# Second-order perturbation theory made rigorous with dressed annihilators: one N–F σ bond and one N–N π bond of cis-difluorodiazene

cis-difluorodiazene (F₂N₂, SMILES F/N=N\F, with its heavy atoms numbered from the left). Bond lengths in Å: N2–N3 1.16; N3–F4 1.40. We keep 4 electrons in 4 localized RHF/6-31G orbitals, and freeze the other 28. Filled in the mean field: 1 = σ(N3–F4), 2 = π(N2–N3). Empty: 3 = π*(N2–N3), 4 = σ*(N3–F4).

H = Σ h_pq E_pq + ½ Σ (pq|rs) (E_pq E_rs − δ_qr E_ps), where E_pq = a†_p↑ a_q↑ + a†_p↓ a_q↓. It is defined by these rounded integrals, in units of 10 millihartree, with h_pq = h_qp and (pq|rs) = (qp|rs) = (rs|pq). Any others are zero.
h11 = −265, h22 = −201, h33 = −165, h44 = −179, h14 = −11, h23 = 21
(11|11) = 79, (11|22) = 40, (11|33) = 42, (11|44) = 70, (22|22) = 56, (22|33) = 56, (22|44) = 45, (33|33) = 59, (33|44) = 47, (44|44) = 70
(12|12) = 1, (13|13) = 1, (14|14) = 22, (23|23) = 18, (24|24) = 2, (34|34) = 2
(11|14) = −8, (11|23) = −11, (22|14) = 10, (33|14) = 10, (44|23) = −12
(12|13) = −1, (12|24) = 1, (12|34) = −1, (13|24) = −1, (13|34) = 1, (14|23) = −5, (24|34) = −1

Proved bounds are rounded outwards, and the gaps between them come from the printed numbers. Means, estimates and other approximate numbers below are rounded one at a time, so a list of them can miss its exact total in the last digit, and one that shows as zero may just be small.

The aim is to bound the lowest energy E of 4 electrons from below. The plan, which follows Hastings, is to square operators that annihilate the ground state to first order in the repulsion. Write E12 for E_pq with p = 1 and q = 2, n1 = E11, T12 = E12 + E21, a1 = a_1↑ and |A|² = A†A.

## Normal order about the mean field

The mean-field determinant Φ = |2200⟩ has the energy −639, which is worked out below. Let i and j run over its filled orbitals and a and b over its empty ones, and count holes and excited electrons by x1 = 2 − n1, x2 = 2 − n2, x3 = n3 and x4 = n4. Then
H = −639 + F + V + V† + W,
where V = ½ Σ (ia|jb) E_ai E_bj excites two electrons:
V = 0.5 E31² − E31E42 + 11 E41² − 5 E41E32 + 9 E32² + E42²
W is the rest of the repulsion, written with operators X_pq (p ≤ q) that give zero on Φ: the de-excitations E_ia, the T_ij and T_ab, and δn_p, which is n_p less its value in Φ. It is Σ (pq|rs) X_pq† X_rs, with a factor ½ on each term in which neither X is a de-excitation. That leaves a one-electron operator F. It is the Fock operator, measured from Φ,
107 x1 + 66 x2 + 12 x3 + 27 x4
less the self-repulsion that W gives to a single hole or excited electron, which is ½ Σ_k (ik|kj) or ½ Σ_c (ac|cb), summed over the orbitals on its own side:
F = 67 x1 + 37.5 x2 − 18.5 x3 − 9 x4

## A trial state

H is small enough to diagonalize numerically, so we use the ground state and its energy to choose a short trial state, allowing up to seven configurations and 26 determinants in all. For an upper bound, mix these configurations, where |2200⟩ means a†_1↑ a†_1↓ a†_2↑ a†_2↓ acting on the vacuum, and so on:
φ1 = |2200⟩
φ2 = |2020⟩
φ3 = |0202⟩
φ4 = |↑↑↓↓⟩ − 2|↑↓↑↓⟩ + |↑↓↓↑⟩ + |↓↑↑↓⟩ − 2|↓↑↓↑⟩ + |↓↓↑↑⟩
φ5 = |0022⟩
The determinant |2200⟩ has the energy −2·265 − 2·201 + 79 + 56 + 4·40 − 2·1 = −639. By the Slater–Condon rules, the lower triangle of ⟨φi|H + 639|φj⟩ is
φ1: 0
φ2: 18, 83
φ3: 22, 0, 181
φ4: −30, −24, −24, 1770
φ5: 0, 22, 18, −30, 264
Take ψ = 200 φ1 − 41 φ2 − 24 φ3 + 2 φ4 + 5 φ5. Then ⟨ψ|H + 639|ψ⟩ = −280641 and ⟨ψ|ψ⟩ = 42330, so E ≤ −639 − 280641/42330 ≤ −645.62.

For comparison, second-order perturbation theory lowers the energy by Σ (ia|jb)(2 (ia|jb) − (ib|ja))/(ε_a + ε_b − ε_i − ε_j). With the diagonal of the Fock matrix as ε, and one term for each set of orbitals, that is 1/238 + 84/212 + 484/268 + 324/156 + 4/186 ≈ 4.30. It is an estimate, and not a bound in either direction.

## Dropping the rest of the repulsion

W gives zero on Φ, so dropping it costs nothing at first order. But it has to be nonnegative, and the factor ½, or the rounding of the integrals, can spoil that. Here T12² has the coefficient 0.5, |E13|² has 1 and each of their cross terms −1, whose square is more than the product. Add a little of some |X|², and pay for that out of F, using |E_ia|² ≤ x_i + x_a, δn_p² ≤ 2 x_p, and T_pq² ≤ 2 x_p + 2 x_q for two filled or two empty orbitals. Where W has some to spare, it can give to F instead, because an integer q has q² ≥ ±q. We tune these amounts numerically for the best bound, together with the weights of the squares in the next section.

Since the δn add up to zero, δn4 can be eliminated, and an exact Cholesky factorization of the coefficients then shows that
W + 0.4 T12² + 0.8|E13|² + 2.5|E14|² − 0.5 δn1² − 0.9 δn2² − 0.4 δn3² − 1.2 δn4² ≥ 0.
The terms after W are at most 3.6 x1 − 0.1 x2 + 0.4 x3 + 1.3 x4, which comes out of F.

## Dressing the annihilators

To first order the ground state is (1 − ½ Σ t_iajb E_ai E_bj) Φ, for some amplitudes t. To that order it is annihilated by a_a + θ_a and by a_i† + θ_i, where
θ_a = Σ t_iajb a_i E_bj (summed over i, j, b) and θ_i = −Σ t_iajb a_a† E_bj (summed over a, j, b).
Square each of these with a weight w_p, and add its partner w_p |θ_p†|², and the same for spin down. The squares contain w_p x_p, which comes out of F. Their cross terms add up to exactly V + V† if
t_iajb = (ia|jb)/(w_i + w_a + w_j + w_b).
What remains is the anticommutator w_p (θ†θ + θθ†), in which the partner has cancelled the terms with six fermion operators. To bound it, expand θ = Σ c_m m, where each m is a different product of three operators that create holes or excited electrons. Each m†m + mm† is at most 1. If m and m′ have no factor in common, m† anticommutes with m′. If they share one or two factors, their cross terms are at most ½ |c c′| or |c c′| times the number of holes and excited electrons in the spin orbitals that they don't share.

The constants add up to the second-order formula with w_a in place of ε_a and −w_i in place of ε_i, so the weights should be as large as F allows. Its coefficients of x, after paying for W, are (63.4, 37.6, −18.9, −10.3). There are as many holes as excited electrons, so a chemical potential can move any amount from one side to the other. Only the sums w_i + w_a matter, and the tightest limit is about w2 + w3 ≤ 18.7. It can be worth exceeding a limit, but then the leftover one-electron operator goes negative, and that is paid for below. To avoid that, some must also be kept back for the cross terms, and a term b T_pq between two filled or two empty orbitals needs the amounts kept back from them to have a product of about b² or more. We alternate between tuning and adjusting what is kept back for the cross terms, and stop after three adjustments. Tuning the weights numerically, together with the changes to W, gives
w1 = 33, w2 = 7, w3 = 7, w4 = 15
The second-order formula then gives 1/80 + 84/62 + 484/96 + 324/28 + 4/44 ≈ 18.07.
With Σ for the sum over the two spins, and rounding up,
θ1 = −(1/80) a3†E31 + (1/62) a3†E42 − (22/96) a4†E41 + (5/62) a4†E32
33 Σ (θ1†θ1 + θ1θ1†) ≤ 4.2 + 0.65 x1 + 0.85 x2 + 0.96 x3 + 0.82 x4
θ2 = (5/62) a3†E41 − (18/28) a3†E32 + (1/62) a4†E31 − (2/44) a4†E42
7 Σ (θ2†θ2 + θ2θ2†) ≤ 5.97 + 0.44 x1 + 0.39 x2 + 0.61 x3 + 0.64 x4
θ3 = (1/80) a1E31 − (1/62) a1E42 − (5/62) a2E41 + (18/28) a2E32
7 Σ (θ3†θ3 + θ3θ3†) ≤ 5.95 + 0.48 x1 + 0.45 x2 + 0.37 x3 + 0.42 x4
θ4 = (22/96) a1E41 − (5/62) a1E32 − (1/62) a2E31 + (2/44) a2E42
15 Σ (θ4†θ4 + θ4θ4†) ≤ 1.97 + 0.53 x1 + 0.59 x2 + 0.43 x3 + 0.34 x4

Subtracting all this leaves the one-electron operator
28.3 x1 + 28.32 x2 − 28.27 x3 − 27.52 x4
It is zero in Φ. Filling the lowest eigenvectors of its matrix, with their eigenvalues bounded in exact arithmetic, shows that it is never below 0. Hence
E ≥ −639 − 4.2 − 5.97 − 5.95 − 1.97 = −657.09

The lower bound is at most 11.47 below the upper bound. Evaluating each nonnegative part in ψ shows where that slack lies.

| part | slack |
| --- | --- |
| the squares of the dressed operators | 7.17 |
| their partners | 0.57 |
| the bounds on the anticommutators | 0.56 |
| the dropped W, and the bounds on the terms added to it | 3.13 |
| the leftover one-electron operator | 0.03 |
| rounding of the total and of the rows above | 0.01 |

We also tried keeping parts of |E14|² and |E23|² back from W and dressing them too, but that raised the bound by only about 0.15, so we stay with the simpler proof. For such a try we roughly estimate each de-excitation's gain, and take up to four, in the order of their orbitals, from those whose estimates are over 8% of the largest.

## Result

So −657.09 ≤ E ≤ −645.62 is proved for this Hamiltonian. The window is 11.47 wide (about 115 millihartree), against the 6.62 by which the upper bound lies below the mean-field determinant. Diagonalizing in floating point gives E ≈ −645.68, which isn't part of the proof.

# The same method for 4 electrons in 6 orbitals of Zn(NH₃)Cl₃⁻ with its Zn–N bond stretched to 2.40 Å

Zn(NH₃)Cl₃⁻, square planar at the metal, with its Zn–N bond stretched from 2.03 to 2.40 Å. Its heavy atoms lie in the yz plane. Bond lengths in Å: Zn–Cl7 2.19. We keep 4 electrons in 6 localized RHF/def2-SVP orbitals, and freeze the other 88. Filled in the mean field: 1 = dxy(Zn), 2 = σ(Zn–Cl7). Empty: 3 = σ*(Zn–Cl7), 4 = sp(Zn), 5 = outer dxy(Zn), 6 = outer hybrid(Cl7). Outer orbitals lie beyond the valence shells.

H = Σ h_pq E_pq + ½ Σ (pq|rs) (E_pq E_rs − δ_qr E_ps), where E_pq = a†_p↑ a_q↑ + a†_p↓ a_q↓. It is defined by these rounded integrals, in millihartree, with h_pq = h_qp and (pq|rs) = (qp|rs) = (rs|pq). Any others are zero.
h11 = −2399, h22 = −1833, h33 = −871, h44 = −647, h55 = −120, h66 = −213, h15 = 301, h23 = −11, h24 = −3, h25 = 1, h26 = −184, h34 = −169, h36 = 67, h46 = 7, h56 = 1
(11|11) = 1137, (11|22) = 318, (11|33) = 367, (11|44) = 373, (11|55) = 736, (11|66) = 245, (22|22) = 623, (22|33) = 394, (22|44) = 262, (22|55) = 298, (22|66) = 531, (33|33) = 336, (33|44) = 266, (33|55) = 338, (33|66) = 341, (44|44) = 317, (44|55) = 353, (44|66) = 221, (55|55) = 591, (55|66) = 235, (66|66) = 533
(12|12) = 1, (13|13) = 4, (14|14) = 8, (15|15) = 151, (23|23) = 63, (24|24) = 12, (25|25) = 2, (26|26) = 90, (34|34) = 29, (35|35) = 15, (36|36) = 37, (45|45) = 36, (46|46) = 4
(11|15) = −281, (11|23) = 51, (11|24) = 17, (11|26) = 30, (11|34) = 14, (11|36) = −18, (11|46) = −3, (11|56) = 1, (22|15) = −10, (22|23) = −91, (22|24) = −30, (22|26) = 125, (22|34) = 40, (22|36) = −94, (22|46) = −24, (33|15) = −17, (33|23) = −14, (33|24) = −10, (33|26) = 50, (33|34) = 8, (33|36) = −40, (33|46) = −10, (44|15) = −10, (44|23) = 18, (44|24) = 15, (44|26) = 19, (44|34) = 17, (44|36) = −14, (44|46) = −1, (55|15) = −103, (55|23) = 44, (55|24) = 15, (55|26) = 25, (55|34) = 9, (55|36) = −16, (55|46) = −2, (55|56) = 1, (66|15) = −5, (66|23) = −101, (66|24) = −32, (66|26) = 93, (66|34) = 33, (66|36) = −64, (66|46) = −16, (66|56) = −1
(12|13) = 1, (12|14) = 1, (12|25) = 1, (12|35) = 2, (12|45) = 2, (13|14) = 1, (13|25) = 2, (13|35) = 5, (14|25) = 1, (14|45) = 12, (15|23) = −4, (15|24) = −1, (15|26) = −2, (15|34) = −2, (15|36) = 1, (16|35) = 1, (23|24) = 17, (23|26) = −39, (23|34) = −8, (23|36) = 24, (23|46) = 7, (24|26) = −11, (24|34) = 7, (24|36) = 8, (24|46) = 2, (25|35) = 5, (25|45) = 4, (26|34) = 10, (26|36) = −50, (26|46) = −14, (34|36) = −8, (35|45) = −1, (35|56) = 1, (36|46) = 10, (45|56) = 1

The aim is to bound the lowest energy E of 4 electrons from below.

## Normal order about the mean field

The mean-field determinant Φ = |220000⟩ has the energy −5434, which is worked out below. Let i and j run over its filled orbitals and a and b over its empty ones, and count holes and excited electrons by x1 = 2 − n1, x2 = 2 − n2, x3 = n3, x4 = n4, x5 = n5 and x6 = n6. Then
H = −5434 + F + V + V† + W,
where V = ½ Σ (ia|jb) E_ai E_bj excites two electrons:
V = 2 E31² + E31E41 + 2 E31E52 + 4 E41² + E41E52 + 75.5 E51² − 4 E51E32 − E51E42 − 2 E51E62 + 31.5 E32² + 17 E32E42 − 39 E32E62 + 6 E42² − 11 E42E62 + E52² + 45 E62²
W is the rest of the repulsion, written with operators X_pq (p ≤ q) that give zero on Φ: the de-excitations E_ia, the T_ij and T_ab, and δn_p, which is n_p less its value in Φ. That leaves a one-electron operator F. It is the Fock operator, measured from Φ,
627 x1 + 575 x2 + 584 x3 + 603 x4 + 1795 x5 + 1249 x6 − T15 − T23 + T25 + T26 − 79 T34 − 118 T36 − 36 T46 + 3 T56
less the self-repulsion that W gives to a single hole or excited electron, which is ½ Σ_k (ik|kj) or ½ Σ_c (ac|cb), summed over the orbitals on its own side:
F = 58 x1 + 263 x2 + 375.5 x3 + 410 x4 + 1474 x5 + 962 x6 − T15 − T23 + T25 + T26 − 96 T34 − 66.5 T36 − 24 T46 + 3 T56

## A trial state

H is small enough to diagonalize numerically, so we use the ground state and its energy to choose a short trial state, allowing up to seven configurations and 26 determinants in all. For an upper bound, mix these configurations, where |20↑00↓⟩ means a†_1↑ a†_1↓ a†_3↑ a†_6↓ acting on the vacuum, and so on:
φ1 = |220000⟩
φ2 = |020020⟩
φ3 = |200002⟩
φ4 = |202000⟩
φ5 = |20↑00↓⟩ − |20↓00↑⟩
φ6 = |20↑↓00⟩ − |20↓↑00⟩
The determinant |220000⟩ has the energy −2·2399 − 2·1833 + 1137 + 623 + 4·318 − 2·1 = −5434. By the Slater–Condon rules, the lower triangle of ⟨φi|H + 5434|φj⟩ is
φ1: 0
φ2: 151, 3930
φ3: 90, 0, 2860
φ4: 63, 0, 37, 1827
φ5: −78, 0, −66, −18, 4574
φ6: 34, 0, 20, −268, −34, 4036
Take ψ = 100 φ1 − 4 φ2 − 3 φ3 − 3 φ4 + 2 φ5 − φ6. Then ⟨ψ|H + 5434|ψ⟩ = −122883 and ⟨ψ|ψ⟩ = 10044, so E ≤ −5434 − 122883/10044 ≤ −5446.2.

For comparison, second-order perturbation theory lowers the energy by Σ (ia|jb)(2 (ia|jb) − (ib|ja))/(ε_a + ε_b − ε_i − ε_j). With the diagonal of the Fock matrix as ε, and one term for each set of orbitals, that is 16/2422 + 2/2441 + 112/3581 + 64/2460 + 12/3600 + 22801/4844 + 16/4246 + 3969/2318 + 578/2337 + 3042/2983 + 144/2356 + 242/3002 + 4/4740 + 8100/3648 ≈ 10.1.

## Dropping the rest of the repulsion

W gives zero on Φ, so dropping it costs nothing at first order. But it has to be nonnegative, and the factor ½, or the rounding of the integrals, can spoil that. Here |E26|² has the coefficient 90, T36² has 18.5 and each of their cross terms −50, whose square is more than the product. Add a little of some |X|², and pay for that out of F, using |E_ia|² ≤ x_i + x_a, δn_p² ≤ 2 x_p, and T_pq² ≤ 2 x_p + 2 x_q for two filled or two empty orbitals. Where W has some to spare, it can give to F instead, because an integer q has q² ≥ ±q.

Since the δn add up to zero, δn6 can be eliminated, and an exact Cholesky factorization of the coefficients then shows that
W + 8 δn1² + 11 δn3² + 8 δn6² + T12² + 2|E13|² + 3|E14|² + 91|E15|² + 2|E16|² + 50|E23|² + 27|E24|² + 6|E25|² + 36|E26|² + T35² + 17 T36² + 7 T46² + 2 T56² − 14(δn1 + δn5)² ≥ 0.
Use (δn1 + δn5)² ≥ x1 − x5. The terms after W are at most 102 x1 + 121 x2 + 110 x3 + 44 x4 + 117 x5 + 106 x6, which comes out of F.

## Dressing the annihilators

The constants add up to the second-order formula with w_a in place of ε_a and −w_i in place of ε_i, so the weights should be as large as F allows. Its coefficients of x, after paying for W, are (−44, 142, 265.5, 366, 1357, 856). Only the sums w_i + w_a matter, and the tightest limit is about w1 + w3 ≤ 221.5. It can be worth exceeding a limit, but then the leftover one-electron operator goes negative, and that is paid for below. Tuning the weights numerically, together with the changes to W, gives
w1 = 48, w2 = 234, w3 = 66, w4 = 48, w5 = 1233, w6 = 622
The second-order formula then gives 16/228 + 2/210 + 112/1581 + 64/192 + 12/1563 + 22801/2562 + 16/2137 + 3969/600 + 578/582 + 3042/1156 + 144/564 + 242/1138 + 4/2934 + 8100/1712 ≈ 24.8.
With Σ for the sum over the two spins, and rounding up,
θ1 = −(4/228) a3†E31 − (1/210) a3†E41 − (2/1581) a3†E52 − (1/210) a4†E31 − (8/192) a4†E41 − (1/1563) a4†E52 − (151/2562) a5†E51 + (4/1581) a5†E32 + (1/1563) a5†E42 + (2/2137) a5†E62
48 Σ (θ1†θ1 + θ1θ1†) ≤ 0.6 + 0.1 x1 + 0.1 x2 + 0.2 x3 + 0.3 x4 + 0.3 x5 + 0.1 x6
θ2 = (4/1581) a3†E51 − (63/600) a3†E32 − (17/582) a3†E42 + (39/1156) a3†E62 + (1/1563) a4†E51 − (17/582) a4†E32 − (12/564) a4†E42 + (11/1138) a4†E62 − (2/1581) a5†E31 − (1/1563) a5†E41 − (2/2934) a5†E52 + (2/2137) a6†E51 + (39/1156) a6†E32 + (11/1138) a6†E42 − (90/1712) a6†E62
234 Σ (θ2†θ2 + θ2θ2†) ≤ 8.7 + 0.2 x1 + 0.2 x2 + 8.6 x3 + 5.1 x4 + 0.3 x5 + 6.9 x6
θ3 = (4/228) a1E31 + (1/210) a1E41 + (2/1581) a1E52 − (4/1581) a2E51 + (63/600) a2E32 + (17/582) a2E42 − (39/1156) a2E62
66 Σ (θ3†θ3 + θ3θ3†) ≤ 1.8 + 0.2 x1 + 0.2 x2 + 0.5 x3 + 0.3 x4 + 0.1 x5 + 0.4 x6
θ4 = (1/210) a1E31 + (8/192) a1E41 + (1/1563) a1E52 − (1/1563) a2E51 + (17/582) a2E32 + (12/564) a2E42 − (11/1138) a2E62
48 Σ (θ4†θ4 + θ4θ4†) ≤ 0.4 + 0.1 x1 + 0.1 x2 + 0.1 x3 + 0.1 x4 + 0.1 x5 + 0.1 x6
θ5 = (151/2562) a1E51 − (4/1581) a1E32 − (1/1563) a1E42 − (2/2137) a1E62 + (2/1581) a2E31 + (1/1563) a2E41 + (2/2934) a2E52
1233 Σ (θ5†θ5 + θ5θ5†) ≤ 8.7 + 0.6 x1 + 0.6 x2 + 0.4 x3 + 0.2 x4 + 0.5 x5 + 0.1 x6
θ6 = −(2/2137) a2E51 − (39/1156) a2E32 − (11/1138) a2E42 + (90/1712) a2E62
622 Σ (θ6†θ6 + θ6θ6†) ≤ 5 + 0.1 x1 + 0.1 x2 + 1.4 x3 + 0.6 x4 + 0.1 x5 + 1.5 x6

Subtracting all this leaves the one-electron operator
−93.3 x1 − 93.3 x2 + 188.3 x3 + 311.4 x4 + 122.6 x5 + 224.9 x6 − T15 − T23 + T25 + T26 − 96 T34 − 66.5 T36 − 24 T46 + 3 T56
It is zero in Φ. Filling the lowest eigenvectors of its matrix, with their eigenvalues bounded in exact arithmetic, shows that it is never below −0.3. Hence
E ≥ −5434 − 0.6 − 8.7 − 1.8 − 0.4 − 8.7 − 5 − 0.3 = −5459.5

The lower bound is at most 13.3 below the upper bound.

| part | slack |
| --- | --- |
| the squares of the dressed operators | 7.0 |
| their partners | 0.1 |
| the bounds on the anticommutators | 0.4 |
| the dropped W, and the bounds on the terms added to it | 4.5 |
| the leftover one-electron operator | 1.3 |

We also tried keeping parts of |E15|², |E23|² and |E26|² back from W and dressing them too, but tuning showed that little or nothing is worth keeping, so we stay with the simpler proof.

## Result

So −5459.5 ≤ E ≤ −5446.2 is proved for this Hamiltonian. The window is 13.3 millihartree wide, against the 12.2 by which the upper bound lies below the mean-field determinant. Diagonalizing in floating point gives E ≈ −5446.7, which isn't part of the proof.